Ground-state conditions on ⟨X⟩ for the transverse-field Ising ferromagnet on the bond-decorated fluorite net, J = (−1, −1), h = 1.2

Spins 1/2 with Pauli matrices X, Y, Z sit on the infinite fluorite net with an extra site on every bond. Its 3D cell has eleven sites (A, B1, B2, C1 to C8), and C7(0,0,−1) is C7 shifted by (0,0,−1) cells. Each cell's 16 bonds form two symmetry classes:
class 1, J₁ = −1: A–C1, A–C2, A–C3, A–C4, A–C5, A–C6, A–C7(0,0,−1), A–C8 (making eight-arm stars)
class 2, J₂ = −1: B1–C2, B1–C4(0,−1,0), B1–C7, B1–C8(−1,0,0), B2–C1(0,0,−1), B2–C3, B2–C5(1,0,0), B2–C6(0,1,0) (making four-arm stars)
H = Σ J ZᵢZⱼ − h Σ Xᵢ counts each bond once, with h = 1.2. Bound x(C), the mean of ⟨X⟩ over the C sites, from both sides, for every periodic state that has the least energy per site, e.

Bounds and ranges are rounded outwards (lower ends down, upper ends up). Widths and percentages come from the printed numbers.

Let z₁, z₂ be the means of ⟨ZZ⟩ over each class and x(A), x(B), x(C) those of ⟨X⟩ over each letter's sites. Then e = −(8/11)z₁ − (8/11)z₂ − (6/55)x(A) − (12/55)x(B) − (48/55)x(C). A ground state is stationary, ⟨[H, O]⟩ = 0 for any local O. It is also stable, ⟨P†[H, P]⟩ ≥ 0, as no local operator P can lower its energy (Bratteli–Kishimoto–Robinson). Both conditions are linear in the state, so they survive averaging over symmetries.

Call C1 site 0 and its neighbours A, B2(0,0,1) sites 1 to 2. Then
  [H, Z₀]/2i = 1.2 Y₀
  [H, Y₀]/2i = −1.2 Z₀ + X₀Z₁ + X₀Z₂
For P = aZ₀ + ibY₀, stability reads a²(1.2 x(C)) + 2ab(1.2) + b²(1.2 x(C) + z₁ + z₂) ≥ 0 for all real a and b. So x(C) > 0 and, since |⟨ZZ⟩| ≤ 1, the determinant gives 1.2 x(C)² + 2x(C) ≥ 1.2. That alone proves x(C) ≥ 0.468.
Stationarity of Y₀Z₁, with equivalent strings merged, is
  x(C) + 1.2 ⟨Y₀Y₁⟩ − 1.2 z₁ + ⟨X₀Z₁Z₂⟩ = 0.

Any state bounds e from above. These repeat a unit along the given cell vectors, perhaps with commuting or disjoint gates on top, so that interval arithmetic can evaluate them on the infinite lattice.
optimized unit | repeated by | e ≤
eleven unentangled spins | (1,0,0) (0,1,0) (0,0,1) | −1.7430
eleven spins with 16 commuting gates exp(−iθSᶻSᶻ), one a bond, in local axes | (1,0,0) (0,1,0) (0,0,1) | −1.7463
one 11-site cluster | (1,0,0) (0,1,0) (0,0,1) | −1.7462
one 12-site and one 10-site cluster joined by four 4-site gates | (1,0,0) (0,1,2) (0,1,0) | −1.7465

The matrix ⟨P†Q⟩ over any list of operators is positive semidefinite in every state. A ground state averaged over symmetries keeps its energy, so entries can be equated under translations and 48 point operations, and many vanish or coincide by spin symmetries and time reversal. Optimizing over the remaining entries, or moments, is a semidefinite program, whose dual certificate is verified in interval arithmetic. Lists are centred on A, B1 and C1, with 1 included, and reach is the sum of an operator's sites' distances from the centre, in bonds. This positivity uses X, Y, Z to reach 2 (51+27+39); H's own bond strings to reach 1 (8+4+2); other Pauli strings on bonds to reach 1 (64+32+16); products of spins two steps apart to reach 2 (324+90+99). Stability uses X, Y, Z to reach 3 (123+111+69); bond strings to reach 1 (72+36+18). The equations come from those short products O of two listed operators whose commutator needs no new moment. Each row minimizes and maximizes x(C), and also e where no trial energy is assumed.
row | constraints | moments | equations | x(C) | width, of the possible 2 | e | seconds for x(C)
1 | positivity, and e at most the unentangled state's | 601 | 0 | 0.468 to 0.615 | 7.4% | ≥ −1.7487 | 4
2 | positivity, and e at most the best trial state's | 601 | 0 | 0.497 to 0.588 | 4.6% | ≥ −1.7487 | 5
3 | positivity and stationarity, with no trial state | 601 | 32 | −0.912 to 0.912 | 91% | −1.7484 to 1.7484 | 3
4 | row 3, and stability for P on one site | 601 | 32 | 0.528 to 0.882 | 18% | −1.7484 to −1.2377 | 4
5 | row 3, and stability for sums of one-site operators | 782 | 87 | 0.532 to 0.856 | 16% | −1.7483 to −1.3504 | 4
6 | row 5, with bond strings in those sums | 1222 | 219 | 0.537 to 0.836 | 15% | −1.7479 to −1.4653 | 10
7 | row 6 without stationarity | 1222 | 0 | 0.536 to 0.848 | 16% | −1.7485 to −1.4493 | 8
8 | row 6, and e at most the best trial state's | 1222 | 219 | 0.537 to 0.549 | 0.60% | ≥ −1.7479 | 13
9 | row 8 with longer lists | 3305 | 386 | 0.537 to 0.544 | 0.35% | ≥ −1.7472 | 85

Row 9 takes X, Y, Z to reach 4 (159+177+186); H's own bond strings to reach 5 (40+36+22); other Pauli strings on bonds to reach 3 (128+64+96) for positivity and X, Y, Z to reach 4 (159+177+186) for stability. The trial energy alone (row 2) leaves a window of 0.091, stability and stationarity alone (row 6) leave 0.299, and together (row 8) they leave 0.012. With no wavefunction at all, the conditions prove e ≤ −1.4653, which is weaker than even the unentangled state.

The rows' certificates aren't printed. Row 9 gives the best lower bound on e, and a trial state the best upper one. So −1.7472 ≤ e ≤ −1.7465. Quantum Monte Carlo on 704 sites at temperature 1/10 gives an uncertified −1.7466 ± 0.0003.
The result is 0.537 ≤ x(C) ≤ 0.544, from row 9. The unentangled state has 0.528, which is ruled out, and the best trial state has 0.537. Row 8 also bounds other symmetry-averaged means:
mean | proved range
z₁ | 0.817 to 0.829
z₂ | 0.782 to 0.794
x(A) | 0.183 to 0.201
ZZ on A–B1 (2 steps apart) | 0.897 to 0.912
ZZ on A–C7 (3 steps apart) | 0.812 to 0.828
ZZ on A–A(1,0,0) (4 steps apart) | 0.950 to 0.967

At other fields, row 6 needs no trial state to give:
h | x(C) | e | width of e's range, relative to its lower end
0.45 | 0.220 to 0.681 | −1.4969 to −0.8566 | 43%
0.7 | 0.335 to 0.733 | −1.5563 to −1.0642 | 32%
0.95 | 0.440 to 0.789 | −1.6402 to −1.2643 | 23%
1.45 | 0.625 to 0.871 | −1.8788 to −1.6787 | 11%
1.7 | 0.705 to 0.898 | −2.0325 to −1.9022 | 6.4%
2.2 | 0.840 to 0.938 | −2.4043 to −2.3633 | 1.7%